A particle in a polyiamond of 41 triangles

·· ·· ·· ·· ·· ▲A ·· ·· ·· ··
·· ▼B ▲C ▼D ▲E ▼F ▲G ·· ·· ··
·· ▲H ▼I ▲J ▼K ▲L ▼M ▲N ▼O ··
▲P ▼Q ▲R ▼S ▲T ▼U ▲V ▼W ▲X ··
▼Y ▲Z ▼a ▲b ▼c ▲d ▼e ▲f ▼g ▲h
·· ▼i ·· ▼j ▲k ▼l ▲m ▼n ▲o ··

These equilateral triangles of side 1 are joined along their common edges. Bound the lowest eigenvalue λ₁ of the continuum −∇² with hard walls. Which corners limit the accuracy?

Bounds are rounded outwards (lower ones down, upper ones up), and the tabulated levels μ are rounded down. Gaps come from the printed bounds.

The area is 41√3/4, so Faber–Krahn gives λ₁ ≥ 1.023. Along the three lattice directions, chord lengths ℓ are at most (5, 5, 5) in S; (5, 5, 4) in J, K, R, T, U, V, W, a, c, d and e; (5, 4, 4) in I, L, M, N, Q and b. Each chord costs at least π²/ℓ², |∇ψ|² is 2/3 of the three squared derivatives' sum, and no triangle, listed or not, has a smaller Σ1/ℓ² than the first, so λ₁ ≥ (2π²/3)(1/25 + 1/25 + 1/25) ≥ 0.7895.

Crouzeix–Raviart functions are linear on each triangle and match only at edge midpoints. Their lowest level μ obeys μu = 16u − 4s, where s sums u over the other edges of an edge's two triangles. By Collatz–Wielandt, the largest s/u for any positive u on the 51 inner edges bounds μ from below:

edge | u | s | s/u ≤
AF | 16 | 35 + 24 = 59 | 3.688
BC | 16 | 23 + 36 = 59 | 3.688
CD | 23 | 16 + 36 + 32 = 84 | 3.653
CI | 36 | 16 + 23 + 34 + 61 = 134 | 3.723
DE | 32 | 23 + 35 + 59 = 117 | 3.657
EF | 35 | 16 + 32 + 59 + 24 = 131 | 3.743
EK | 59 | 32 + 35 + 75 + 78 = 220 | 3.729
FG | 24 | 16 + 35 + 38 = 89 | 3.709
GM | 38 | 24 + 68 + 49 = 141 | 3.711
HI | 34 | 36 + 30 + 61 = 127 | 3.736
HQ | 30 | 34 + 26 + 52 = 112 | 3.734
IJ | 61 | 36 + 34 + 75 + 82 = 227 | 3.722
JK | 75 | 59 + 61 + 82 + 78 = 280 | 3.734
JS | 82 | 61 + 75 + 77 + 93 = 306 | 3.732
KL | 78 | 59 + 75 + 68 + 89 = 291 | 3.731
LM | 68 | 38 + 78 + 89 + 49 = 254 | 3.736
LU | 89 | 78 + 68 + 97 + 89 = 332 | 3.731
MN | 49 | 38 + 68 + 27 + 49 = 182 | 3.715
NO | 27 | 49 + 49 = 98 | 3.630
NW | 49 | 49 + 27 + 68 + 38 = 182 | 3.715
PQ | 26 | 30 + 13 + 52 = 95 | 3.654
PY | 13 | 26 + 20 = 46 | 3.539
QR | 52 | 30 + 26 + 77 + 61 = 194 | 3.731
RS | 77 | 82 + 52 + 61 + 93 = 288 | 3.741
Ra | 61 | 52 + 77 + 42 + 57 = 228 | 3.738
ST | 93 | 82 + 77 + 97 + 91 = 347 | 3.732
TU | 97 | 89 + 93 + 91 + 89 = 362 | 3.732
Tc | 91 | 93 + 97 + 71 + 78 = 339 | 3.726
UV | 89 | 89 + 97 + 68 + 78 = 332 | 3.731
VW | 68 | 49 + 89 + 78 + 38 = 254 | 3.736
Ve | 78 | 89 + 68 + 73 + 61 = 291 | 3.731
WX | 38 | 49 + 68 + 25 = 142 | 3.737
Xg | 25 | 38 + 38 + 17 = 93 | 3.720
YZ | 20 | 13 + 42 + 17 = 72 | 3.600
Za | 42 | 61 + 20 + 17 + 57 = 155 | 3.691
Zi | 17 | 20 + 42 = 62 | 3.648
ab | 57 | 61 + 42 + 71 + 39 = 213 | 3.737
bc | 71 | 91 + 57 + 39 + 78 = 265 | 3.733
bj | 39 | 57 + 71 + 18 = 146 | 3.744
cd | 78 | 91 + 71 + 73 + 56 = 291 | 3.731
de | 73 | 78 + 78 + 56 + 61 = 273 | 3.740
dl | 56 | 78 + 73 + 28 + 29 = 208 | 3.715
ef | 61 | 78 + 73 + 38 + 37 = 226 | 3.705
fg | 38 | 25 + 61 + 37 + 17 = 140 | 3.685
fn | 37 | 61 + 38 + 22 + 16 = 137 | 3.703
gh | 17 | 25 + 38 = 63 | 3.706
jk | 18 | 39 + 28 = 67 | 3.723
kl | 28 | 56 + 18 + 29 = 103 | 3.679
lm | 29 | 56 + 28 + 22 = 106 | 3.656
mn | 22 | 37 + 29 + 16 = 82 | 3.728
no | 16 | 37 + 22 = 59 | 3.688

So μ ≥ 16 − 4×146/39 = 40/39, from bj. Liu's bound 1/λ₁ ≤ 1/μ + (0.1893h)² allows for what such functions miss on triangles of side h. With h = 1 it gives λ₁ ≥ 0.9892. From above, take a continuous piecewise linear ψ with these values on the lattice with h = 1/2, where dots lie on the wall:

                         ·
                       ·   ·
     ·   ·   ·   ·   ·   2   ·
       ·   2   4   6   6   4   ·
         ·   6  10  11  10   6   ·   ·   ·
       ·   7  12  15  16  13   8   3   ·
     ·   6  12  17  19  18  14   8   ·
   ·   5  10  16  19  20  18  13   6   ·
 ·   3   7  12  16  19  18  15  10   4   ·
   ·   3   6  10  14  16  15  11   6   2   ·
     ·   2   ·   7  10  11   9   6   ·   ·   ·
       ·   ·   ·   4   6   5   4   2   ·
         ·       ·   ·   ·   ·   ·   ·   ·

With Σψ² = 7461 and Σψψ′ = 20662 over neighbouring pairs, λ₁ ≤ 32(22383 − 20662)/(22383 + 20662) ≤ 1.280. On finer meshes, the same two methods give:

h | edges | μ | lower | upper | gap/upper | time
1/2 | 225 | 1.1671 | 1.155 | 1.271 | 9.1% | 20 ms
1/4 | 942 | 1.1935 | 1.190 | 1.231 | 3.3% | 20 ms
1/8 | 3852 | 1.203 | 1.202 | 1.218 | 1.3% | 90 ms
1/16 | 15576 | 1.20737 | 1.2071 | 1.2127 | 0.46% | 1.2 s (also bounding λ₂ to λ₅)

The finest mesh also proves λ₂ ≥ ρ = 2.77. For a normalized trial state u of energy Λ < ρ and a field σ with div σ = −Λu, let η² = ∫|σ − ∇u|². Lehmann–Goerisch gives 1/λ₁ ≤ 1/Λ + ρη²/(Λ²(ρ − Λ)).

degree | triangles | η² | lower | upper Λ | gap/upper | time
2 | 164 | 0.0099 | 1.199 | 1.217 | 1.5% | 20 ms
4 | 164 | 0.0024 | 1.2071 | 1.21141 | 0.36% | 30 ms
2 | 276, graded | 0.0014 | 1.2086 | 1.21115 | 0.21% | 30 ms
4 | 388, graded | 1.14×10⁻⁵ | 1.209901 | 1.2099221 | 0.0017% | 70 ms

At a corner of angle θ, ψ grows as r to the power 180°/θ. With degree 4 and no grading, the small triangles that touch singular corners hold these shares of η²:

corner shared by | angle | exponent | share
Zabij | 300° | 3/5 | 53.4%
fghno | 300° | 3/5 | 24.0%
GMNO | 240° | 3/4 | 6.8%
NOWX | 240° | 3/4 | 6.7%
BCHI | 240° | 3/4 | 4.6%
ADEF | 240° | 3/4 | 4.0%
the other two together | – | – | 0.1%

The rest of the mesh holds 0.4%.